Order of two Bloch levels at M in a simple cubic lattice with space group P4̄3m

A particle in the infinite continuum has H = −∇² + V, with

V = 0.3 C₁ − 0.4 C₂
C₁ = cos x + cos y + cos z
C₂ = sin 2x sin y sin z + cyclic

Lengths are in units of a/2π and energies of (2πħ/a)²/2m, for a cube of side a. Reciprocal vectors G = (h, j, l) have integer entries, and |G|² = h² + j² + l².

At Bloch vector k = (1/2, 1/2, 0), sector A is even under (x, y, z) → (−y, −x, z) and (−x, y, −z). Sector B is even under (y, x, z), and odd under (−y, −x, z). Bound their lowest levels, E_A and E_B, and Δ = E_B − E_A. “+ cyclic” adds the two images, under x → y → z → x, of all the terms before it in its sum.

Bounds are rounded outwards (lower ones down, upper ones up), and each term in a sum's upper bound is rounded up. Percentages, and bounds on Δ for this V, come from the printed numbers.

Term by term V ≥ −(0.3×3 + 0.4×3) = −2.1, and subdividing the cell proves V ≥ v = −1.28.

Sector A has symmetrized waves of kinetic energy 0.5, 1.5, 1.5, …, of which ten are needed.

function | kinetic energy t | mean square
f₁ = cos(x/2) cos(y/2) | 0.5 | 1/4
f₂ = cos(x/2) cos(y/2) cos z | 1.5 | 1/8
f₃ = cos(3x/2) cos(y/2) + cos(x/2) cos(3y/2) | 2.5 | 1/2
f₄ = sin(3x/2) sin(y/2) sin z + sin(x/2) sin(3y/2) sin z | 3.5 | 1/4
f₅ = sin(x/2) sin(y/2) sin 2z | 4.5 | 1/8
f₆ = sin(3x/2) sin(3y/2) sin z | 5.5 | 1/8
f₇ = sin(3x/2) sin(y/2) sin 2z + sin(x/2) sin(3y/2) sin 2z | 6.5 | 1/4
f₈ = sin(5x/2) sin(y/2) sin z + sin(x/2) sin(5y/2) sin z | 7.5 | 1/4
f₉ = sin(3x/2) sin(3y/2) sin 2z | 8.5 | 1/8
f₁₀ = sin(5x/2) sin(3y/2) sin z + sin(3x/2) sin(5y/2) sin z | 9.5 | 1/4

C₁f₁ = f₁ + f₂ + (1/2) f₃
C₂f₁ = (1/4) f₄ + (1/4) f₅ + (1/2) f₆ + (1/4) f₇ + (1/4) f₈ + (1/4) f₉ + (1/4) f₁₀
Vf₁ = 0.3 f₁ + 0.3 f₂ + 0.15 f₃ − 0.1 f₄ − 0.1 f₅ − 0.2 f₆ − 0.1 f₇ − 0.1 f₈ − 0.1 f₉ − 0.1 f₁₀

So f₁ has energy θ = 0.5 + 0.3 = 0.8, and squared couplings (after normalization) w₂ = 0.3²/2 = 0.045, w₃ = 0.15²×2 = 0.045, w₄ = 0.1² = 0.01, w₅ = 0.1²/2 = 0.005, w₆ = 0.2²/2 = 0.02, w₇ = 0.1² = 0.01, w₈ = 0.1² = 0.01, w₉ = 0.1²/2 = 0.005 and w₁₀ = 0.1² = 0.01. Orthogonal to f₁, H ≥ t + v ≥ 1.5 − 1.28 = 0.22. By the Schur complement, any E below 0.22 with Σ w/(t + v − E) ≤ θ − E is a lower bound. At E = 0.14 the sum is 0.045/0.08 + 0.045/1.08 + 0.01/2.08 + 0.005/3.08 + 0.02/4.08 + 0.01/5.08 + 0.01/6.08 + 0.005/7.08 + 0.01/8.08 ≤ 0.563 + 0.042 + 0.005 + 0.002 + 0.005 + 0.002 + 0.002 + 0.001 + 0.002 = 0.624, and θ − E = 0.66, so E_A ≥ 0.14. Temple's inequality gives nothing from f₁, since 0.22, the bound on the sector's second level, doesn't exceed θ. V averages 0.3 in f₂, so f₁ + u f₂ has energy (0.8 + 0.3 u + 0.9 u²)/(1 + 0.5 u²), and u = −0.29 gives E_A ≤ 0.76.

Sector B starts at t = 0.5, 1.5, 1.5, …, of which nine are needed.

function | t | mean square
g₁ = sin(x/2 + y/2) | 0.5 | 1/2
g₂ = sin(x/2 + y/2) cos z | 1.5 | 1/4
g₃ = sin(3x/2 + y/2) + sin(x/2 + 3y/2) | 2.5 | 1
g₄ = sin(3x/2 + y/2) sin z + sin(x/2 + 3y/2) sin z | 3.5 | 1/2
g₅ = sin(x/2 + y/2) sin 2z | 4.5 | 1/4
g₆ = sin(3x/2 − y/2) sin 2z − sin(x/2 − 3y/2) sin 2z | 6.5 | 1/2
g₇ = sin(5x/2 − y/2) sin z − sin(x/2 − 5y/2) sin z | 7.5 | 1/2
g₈ = sin(3x/2 + 3y/2) sin 2z | 8.5 | 1/4
g₉ = sin(5x/2 + 3y/2) sin z + sin(3x/2 + 5y/2) sin z | 9.5 | 1/2

C₁g₁ = g₂ + (1/2) g₃
C₂g₁ = (1/4) g₄ + (1/4) g₅ + (1/4) g₆ + (1/4) g₇ − (1/4) g₈ − (1/4) g₉
Vg₁ = 0.3 g₂ + 0.15 g₃ − 0.1 g₄ − 0.1 g₅ − 0.1 g₆ − 0.1 g₇ + 0.1 g₈ + 0.1 g₉

Here θ = 0.5, and w₂ = 0.3²/2 = 0.045, w₃ = 0.15²×2 = 0.045, w₄ = 0.1² = 0.01, w₅ = 0.1²/2 = 0.005, w₆ = 0.1² = 0.01, w₇ = 0.1² = 0.01, w₈ = 0.1²/2 = 0.005 and w₉ = 0.1² = 0.01. E must stay below 1.5 − 1.28 = 0.22. At E = 0.09 the sum is 0.045/0.13 + 0.045/1.13 + 0.01/2.13 + 0.005/3.13 + 0.01/5.13 + 0.01/6.13 + 0.005/7.13 + 0.01/8.13 ≤ 0.347 + 0.040 + 0.005 + 0.002 + 0.002 + 0.002 + 0.001 + 0.002 = 0.401, and θ − E = 0.41, so E_B ≥ 0.09. Temple fails, as 0.22 ≤ θ. V averages 0 in g₂, so g₁ + u g₂ has energy (0.5 + 0.3 u + 0.75 u²)/(1 + 0.5 u²), and u = −0.29 gives E_B ≤ 0.46.

So far −0.67 ≤ Δ ≤ 0.32, which leaves the order open. Now let P project on a sector's n functions of least kinetic energy, listed above or not. Ritz's upper bound ignores the rest. Schur's lower bound keeps the couplings to them, but lowers V to −1.28 among them. Aronszajn's lowers W = V + 1.28 ≥ 0 to WP(PWP)⁻¹PW, and also bounds the second level, which Temple's inequality needs.

sector | n | Ritz (upper) | Schur | Aronszajn | Temple | (upper − best lower)/splitting | time
A | 1 | 0.80 | 0.14 | 0.17 | no bound | 213% | 5 ms
A | 3 | 0.757 | 0.654 | 0.662 | 0.457 | 32% | 5 ms
A | 9 | 0.7254 | 0.7161 | 0.7163 | 0.6197 | 3.1% | 5 ms
A | 23 | 0.71855 | 0.71829 | 0.71829 | 0.71261 | 0.088% | 8 ms
A | 55 | 0.7183205 | 0.7183185 | 0.7183186 | 0.7182324 | 0.00064% | 13 ms
B | 1 | 0.50 | 0.09 | 0.12 | no bound | 129% | 4 ms
B | 3 | 0.457 | 0.388 | 0.393 | 0.330 | 22% | 5 ms
B | 9 | 0.4302 | 0.4213 | 0.4215 | 0.3846 | 2.9% | 6 ms
B | 20 | 0.4266 | 0.4225 | 0.4226 | 0.3996 | 1.4% | 8 ms
B | 49 | 0.423193 | 0.423143 | 0.423143 | 0.422570 | 0.017% | 17 ms
B | 117 | 0.42314814 | 0.42314764 | 0.42314764 | 0.42313650 | 0.00017% | 53 ms

Hence −0.29517286 ≤ Δ ≤ −0.29517046, and B is lower. Among all the levels at this k (uncertified), E_A is band 4 and E_B is shared by bands 2 and 3.

First-order perturbation theory gives Δ = −0.3. Second order gives 0.8 − 0.045/1 − 0.045/2 − 0.01/3 − 0.005/4 − 0.02/5 − 0.01/6 − 0.01/7 − 0.005/8 − 0.01/9 ≈ 0.719085 for A, which is provably too high, by about 0.26% of |Δ|. For B it gives 0.5 − 0.045/1 − 0.045/2 − 0.01/3 − 0.005/4 − 0.01/6 − 0.01/7 − 0.005/8 − 0.01/9 ≈ 0.423085, which is provably too low, by about 0.021% of |Δ|.

With λV in place of V, the two unrounded second-order sums predict Δ ≈ −0.3 λ + 0.004 λ².

λ | predicted | certified Δ
−1 | 0.304 | [0.302, 0.303]
0.25 | −0.0748 | [−0.0748, −0.0747]
0.5 | −0.149 | [−0.150, −0.149]
1 | −0.296 | [−0.296, −0.295]
2 | −0.584 | [−0.413, −0.412]
4 | −1.14 | [−0.145, −0.144]